Ground state of a quantum tree with six Dirichlet ends

The wires are AB, BE, CD, DF, DG, FH, GJ, JL, CO, FO, HO, JO of length 1; AC, GI, HK, AO, BO of length 2. On each, the Hamiltonian is −d²/dx². At an end marked O, ψ = 0. At the vertices A to L, ψ is continuous and its outgoing slopes add up to zero. Bound the lowest level λ₁.

Bounds are rounded outwards (lower ones down, upper ones up), and the tabulated energies are rounded up. Gaps come from the printed bounds.

The total length is 22, and cutting BE, GI, HK or JL would isolate a part from O, so rearrangement onto an interval with one free end gives λ₁ ≥ π²/1936 ≥ 0.00509.

The torsion function w solves −w″ = 1. Its vertex values, named after the vertices, obey Σ(own − neighbour's)/ℓ = Σℓ/2, summed over a vertex's wires, of lengths ℓ:

4A − 2B − C = 5
−2A + 5B − 2E = 4
−A + 5C − 2D = 4
−2C + 6D − 2F − 2G = 3
−2B + 2E = 1
−2D + 6F − 2H = 3
−2D + 5G − I − 2J = 4
−2F + 5H − K = 4
−G + I = 2
−2G + 6J − 2L = 3
−H + K = 2
−2J + 2L = 1

So (A, B, C, D, E, F, G, H, I, J, K, L) = (436, 454, 346, 451, 503, 298, 562, 296, 758, 379, 492, 428)/98.

wire | ℓ | w, with x from the first end | maximum | ∫w | ∫w²
AB | 1 | 218/49 + 67x/98 − x²/2 | 4.683 at x = 67/98 | 4.62 | 21.4
AC | 2 | 218/49 + 53x/98 − x²/2 | 4.595 at x = 53/98 | 8.65 | 37.6
BE | 1 | 227/49 + x − x²/2 | 5.133 at E | 4.97 | 24.7
CD | 1 | 173/49 + 11x/7 − x²/2 | 4.602 at D | 4.15 | 17.3
DF | 1 | 451/98 − 52x/49 − x²/2 | 4.602 at D | 82/21 | 15.5
DG | 1 | 451/98 + 80x/49 − x²/2 | 281/49 at G | 5.25 | 27.7
FH | 1 | 149/49 + 47x/98 − x²/2 | 3.156 at x = 47/98 | 3.11 | 9.7
GI | 2 | 281/49 + 2x − x²/2 | 379/49 at I | 14.14 | 100.6
GJ | 1 | 281/49 − 67x/49 − x²/2 | 281/49 at G | 4.88 | 24.1
HK | 2 | 148/49 + 2x − x²/2 | 246/49 at K | 8.71 | 38.6
JL | 1 | 379/98 + x − x²/2 | 214/49 at L | 4.20 | 17.7
AO | 2 | 218/49 − 60x/49 − x²/2 | 218/49 at A | 5.12 | 16.4
BO | 2 | 227/49 − 129x/98 − x²/2 | 227/49 at B | 5.30 | 17.7
CO | 1 | 173/49 − 297x/98 − x²/2 | 173/49 at C | 1.85 | 4.5
FO | 1 | 149/49 − 249x/98 − x²/2 | 149/49 at F | 1.60 | 3.3
HO | 1 | 148/49 − 247x/98 − x²/2 | 148/49 at H | 1.59 | 3.3
JO | 1 | 379/98 − 165x/49 − x²/2 | 3.867 at J | 2.02 | 5.3

For a positive function, the least value of −w″/w is a lower bound (Barta), so λ₁ ≥ 1/max w ≥ 0.1292. As a trial state, w gives λ₁ ≤ ∫w/∫w² ≈ 84.06/385.4, at most 0.2182.

Grounding one more vertex (ψ = 0 there) gives a lowest level of at most λ₂. The new torsion function peaks at 169/23 for A, 7.520 for B, 189/29 for C, 14/3 for D, 7.614 for E, 6.668 for F, 4.847 for G, 7.307 for H, 5.007 for I, 5.221 for J, 7.565 for K and 6.527 for L. With D grounded it has A = 137/37, B = 153/37, C = 57/37, E = 343/74, F = 6/5, G = 8/3, H = 21/10, I = 14/3, J = 7/3, K = 41/10, L = 17/6 and peaks at I, so Barta gives λ₂ ≥ 0.214.

With more digits, the energy of w is 84.063/385.36 ≈ 0.21814, and its variance is 22/385.36 − 0.21814² ≈ 0.009504. Temple's inequality needs λ₂ above that energy, so 0.214 is of no use with w. Each further step solves −v″ = w and replaces w by v. The table gives its energy and variance, and Temple's bound both with λ₂ ≥ 0.214 and with λ₂ ≥ 0.295, which an exact count of levels proves.

step | upper | variance | lower, with 0.214 | with 0.295 | smaller gap/upper | time so far
1 | 0.2182 | 0.009504 | no bound | 0.0944 | 57% | <1 ms
2 | 0.2073 | 0.000739 | 0.0970 | 0.1988 | 4.1% | 2 ms
3 | 0.20368 | 0.000291 | 0.1754 | 0.2004 | 1.6% | 5 ms
4 | 0.2021 | 0.000128 | 0.1913 | 0.2007 | 0.69% | 8 ms

With the bound on λ₂ at 1.46 times the last energy, this converges slowly. On a wire of length ℓ, a solution of energy k² is fixed by its end values, which allows an exact count. The number of levels below k² is Σ⌊kℓ/π⌋ plus the number of negative Gaussian pivots of the vertex matrix with diagonal Σ cot kℓ and off-diagonals −1/sin kℓ.

Here every kℓ is below π, so only the pivots count.

k | pivots, A to L | count
0.4481 | 3.68, 3.51, 4.33, 5.01, 0.483, 5.14, 3.63, 3.86, 0.340, 2.73, 0.343, 0.00096 | 0
0.4482 | 3.68, 3.51, 4.33, 5.01, 0.483, 5.14, 3.63, 3.86, 0.340, 2.72, 0.342, −0.0022 | 1

The count alone gives 0.200793 ≤ λ₁ ≤ 0.200884.